Delsarte–Yudin bounds for 50 pure states on ℂP² with the Riesz repulsion 1/r⁶

N = 50 pure states of a system with 3 levels act as classical particles. Unit vectors x and y have the distance r = √(1 − |⟨x,y⟩|²). The energy E sums 1/r⁶ over all 1225 pairs, and E₀ is its minimum.

Bounds are rounded outwards (lower ones down, upper ones up). Gaps come from the printed bounds, and shares of the gap are rounded so that they add up.

With t = |⟨x,y⟩|², a pair has f(t) = 1/(1 − t)³. The zonal polynomials of ℂP² are P₁ = (3t − 1)/2, P₂ = (10t² − 8t + 1)/3, P₃ = (35t³ − 45t² + 15t − 1)/4, P₄ = (126t⁴ − 224t³ + 126t² − 24t + 1)/5, P₅ = (462t⁵ − 1050t⁴ + 840t³ − 280t² + 35t − 1)/6, … By the addition theorem, each structure factor S_k = 1 + (1/25) Σ_pairs P_k(t) is a sum of squares. For h = Σ c_k P_k,
E = 1250 c₀ − 25 h(1) + Σ_pairs (f − h) + 25 Σ_(k≥1) c_k S_k,
so E₀ ≥ 1250 c₀ − 25 h(1) if h ≤ f and c₁, c₂, … ≥ 0.

Where should h touch f? The uniform moments are ⟨t^j⟩ = 1/3, 1/6, 1/10, 1/15, 1/21, … If S₁ to S_m vanished, a particle's 49 partners would have Σ t^j = 50⟨t^j⟩ − 1 = 47/3, 22/3, 4, 7/3, 29/21, … up to j = m. Rule m, the Gauss or Radau quadrature for these sums, puts w partners at each root t of a polynomial. As f's derivatives are nonnegative, its Hermite interpolant there is an h ≤ f. Each has c_k ≥ 0, and proves E₀ ≥ 25 Σ w f. The last column is the rule's own 1 + Σ w P_(m+1)(t), which no real configuration can make negative. All entries are calculated from the unrounded t and w.
m | polynomial | t (w) | f(t) | lower bound | S_(m+1)
1 | 147t − 47 | 0.320 (49) | 3.177 | 3891 | −7.7
2 | t(47t − 22) | 0 (15.53), 0.468 (33.47) | 1.000, 6.645 | 5948 | −5.0
3 | 205t² − 146t + 16 | 0.135 (28.54), 0.577 (20.46) | 1.547, 13.20 | 7858 | −1.4
4 | t(16t² − 13t + 2) | 0 (5.83), 0.206 (26.26), 0.606 (16.91) | 1.000, 1.999, 16.39 | 8388 | 1.1
At m = 5, 49t³ − 27t² − 3t + 1 has a root outside (0, 1). Rule 4 has S₆ = 3.8, S₇ = −1.4, S₈ = 1.1, S₉ = 1.2, S₁₀ = 1.4.

For an explicit h of degree 4, round the nodes to 0, 0.2, 0.2, 0.6, 0.6 (doubled where h is tangent). Calculated unrounded and shown to 4 decimals, f's divided differences are
order 0: 1, 1.9531, 1.9531, 15.625, 15.625
order 1: 4.7656, 7.3242, 34.1797, 117.1875
order 2: 12.793, 67.1387, 207.5195
order 3: 90.5762, 350.9521
order 4: 433.96
h = 1 + 4.7656t + 12.793t(t − 0.2) + 90.5762t(t − 0.2)² + 433.96t(t − 0.2)²(t − 0.6)
= 1 − 4.585t + 98.0713t² − 343.3838t³ + 433.96t⁴
= 10.4092 + 44.149 P₁ + 64.3579 P₂ + 48.9258 P₃ + 17.2206 P₄.
Here f − h = t(t − 0.2)²(t − 0.6)² f⁽⁵⁾(ξ)/120 ≥ 0, h(1) = 185.0625 and E₀ ≥ 8384.

Rule 4 violates S₇ ≥ 0. Linear programs go further, with h ≤ f proved in interval arithmetic.
degree | k > 4 held at S_k ≈ 0 | nearest shells t (w) with w ≥ 0.01, uncertified | lower bound | next S_k ≤ −0.002 (k ≤ 18) | seconds
7 | 7 | 0.031 (8.88), 0.227 (23.71), 0.61 (16.41) | 8437 | S₈ = −0.29 | 0.04
8 | 7, 8 | 0.069 (7.91), 0.237 (21.9), 0.611 (16.27) | 8448 | – | 0.06

The best of 1000 numerical descents has, numerically, 50 inequivalent sites, with t from 0.001 to 0.690. Its verified energy gives 8448 ≤ E₀ ≤ 8706. Relative to the upper bound, the gap is 55% at degree 1, 32% at 2, 9.7% at 3, 3.7% at 4, 3.1% at 7 and 3.0% at 8.

Of the remaining gap of 258, Σ (f − h) supplies 58.5% (all shares are uncertified, and from unrounded values). Here the trial's pairs are assigned to the relaxed optimum's nearest shell in t:
r | partners, relaxed | partners, trial | share of gap
0.624 | 16.3 | 16.24 | 48.1%
0.874 | 21.9 | 19.32 | 9.8%
0.965 | 7.91 | 10.24 | 0.5%
1.000 | 2.92 | 3.2 | 0.1%
The S_k supply 41.5%. Forbidding P_k at degree 8 adds the last column to the relative gap. A 0 means zero within the solvers' tolerance.
k | c_k | relaxed S_k | trial S_k | share of gap | loss
1 | 45.4 | 0 | 0.00043 | 0.2% | 78%
2 | 66.8 | 0 | 0.0025 | 1.6% | 47%
3 | 51.7 | 0 | 0.0089 | 4.5% | 27%
4 | 19.0 | 0 | 0.049 | 9.1% | 5.2%
5 | 0 | 1.4 | 1.8 | 0% | 0
6 | 0 | 2.9 | 1.9 | 0% | 0
7 | 3.29 | 0 | 0.51 | 16.4% | 0.69%
8 | 1.78 | 0 | 0.56 | 9.7% | 0.13%

No slack term can exceed the gap, so a ground state has every r ≥ 0.37 (by interval bounds on the last f − h; the trial's least is 0.557) and S₁ ≤ 258/(25c₁) ≤ 0.23.